The order of the low levels of NH⁶⁺ at R = 2.5 bohr

Two electrons move in the continuum around fixed nuclei: N and H are a distance R apart, where R = 2.5. In atomic units Ĥ = h₁ + h₂ + 1/r₁₂, with h = −∇²/2 − 7/r_N − 1/r_H. Energies omit the nuclear repulsion, 7/2.5 = 2.8. The point group is C∞v, of whose rotations about the z axis only multiples of 45° are used to sort the states. Levels are numbered 1¹Σ⁺, 2¹Σ⁺, … in each sector. How much of their order can be proved?

Bounds are rounded outwards (lower ones down, upper ones up). Gaps come from the printed numbers.

The states of h below −2.8 are counted by the eigenvalues above 1 of its Birman–Schwinger kernel. Expanding that in 1300 Sturmians, with a bound on the rest, shows that eigenvalue number 15 is at most 0.934, so there are only 14: 6×σ + 3×π + δ. Gaussian orbitals |i⟩ approximate those, and 5×σ + 3×π + δ more allow for correlation. Bounds on their residuals prove h ≥ Σ eᵢ|i⟩⟨i| − 2.8(1 − P), where P projects on all 27. These are the main ones used below, with their radius about the centre of charge, their mean inverse distance from each kind of centre (which shows where they sit) and their e:

orbital | √⟨r²⟩ | ⟨1/r_N⟩ | ⟨1/r_H⟩ | e
1σ | 0.398 | 7.00 | 0.40 | −24.902
2σ | 0.746 | 1.74 | 0.48 | −6.605
1π | 0.838 | 1.75 | 0.39 | −6.518
3σ | 1.05 | 1.76 | 0.34 | −6.465
4σ | 1.8 | 0.69 | 0.98 | −3.541

Without repulsion a configuration has its bare energy, the sum of its e. A state with an electron outside P is only known to lie above −24.902 − 2.8 = −27.702, a ceiling on every bound from these orbitals. Bazley's projection restores part of the repulsion: by Cauchy–Schwarz, 1/r₁₂ is at least the operator that is (Q r₁₂ Q)⁻¹ on a set Q of configurations and 0 elsewhere, so that replacement lowers every level. Here Q holds all 729 products, and the true Ĥ in the same space gives upper bounds (12 s). Each gap is relative to the level's distance below the one-electron ion at −24.900.

level | leading configuration (uncertified) | its bare energy | lower | upper | gap
1¹Σ⁺ | (1σ)² over 99% | −24.902 − 24.902 = −49.804 | −45.861 | −45.572 | 1.4%
1³Σ⁺ | 1σ 2σ 73% | −24.902 − 6.605 = −31.507 | −30.196 | −30.181 | 0.28%
2¹Σ⁺ | 1σ 2σ 82% | −24.902 − 6.605 = −31.507 | −30.004 | −29.949 | 1.1%
2³Σ⁺ | 1σ 3σ 73% | −24.902 − 6.465 = −31.367 | −29.933 | −29.914 | 0.38%
1³Π | 1σ 1π 98% | −24.902 − 6.518 = −31.420 | −29.926 | −29.908 | 0.36%
1¹Π | 1σ 1π 96% | −24.902 − 6.518 = −31.420 | −29.789 | −29.743 | 0.95%
3¹Σ⁺ | 1σ 3σ 82% | −24.902 − 6.465 = −31.367 | −29.787 | −29.739 | 0.99%
3³Σ⁺ | 1σ 4σ 98% | −24.902 − 3.541 = −28.443 | −27.838 | −27.787 | 1.8%
4¹Σ⁺ | 1σ 4σ 97% | −24.902 − 3.541 = −28.443 | −27.814 | −27.744 | 2.5%

The same calculation puts every other level at −27.702 or above, so exactly 4·1 + 1·2 + 3·3 + 1·6 = 21 states lie lower, counting each level's spin and spatial degeneracy. The proved order is 1¹Σ⁺ < 1³Σ⁺ < 2¹Σ⁺ < {2³Σ⁺, 1³Π} < {1¹Π, 3¹Σ⁺} < {3³Σ⁺, 4¹Σ⁺}, with overlapping enclosures in braces. Repulsion puts 2³Σ⁺ below 1¹Π, although 1σ 3σ starts 0.053 above 1σ 1π.

Separate Temple–Lehmann bounds with correlated Gaussians narrow 1¹Σ⁺ to [−45.581525, −45.5815040], 1³Σ⁺ to [−30.19045, −30.18501], 2¹Σ⁺ to [−29.95744, −29.95687], 1³Π to [−29.91273, −29.91168] and 3¹Σ⁺ to [−29.74638, −29.74553]. That sharpens the order to 1¹Σ⁺ < 1³Σ⁺ < 2¹Σ⁺ < 2³Σ⁺ < 1³Π < {1¹Π, 3¹Σ⁺} < {3³Σ⁺, 4¹Σ⁺}.

Where one configuration makes up at least half of both a triplet and a singlet of the same symmetry, the best of these enclosures test Hund's rule. The means are those of the pure configuration in each spin:

configuration | levels | ⟨r₁₂⟩ | ⟨1/r₁₂⟩ | singlet − triplet | lower level
1σ 2σ | 1³Σ⁺, 2¹Σ⁺ | 0.831, 0.804 | 1.45, 1.72 | [0.22757, 0.23358] | triplet
1σ 3σ | 2³Σ⁺, 3¹Σ⁺ | 0.835, 0.811 | 1.44, 1.72 | [0.16762, 0.18747] | triplet
1σ 1π | 1³Π, 1¹Π | 0.768, 0.729 | 1.58, 1.82 | [0.12268, 0.16973] | triplet
1σ 4σ | 3³Σ⁺, 4¹Σ⁺ | 1.91, 1.91 | 0.653, 0.692 | [−0.027, 0.094] | undecided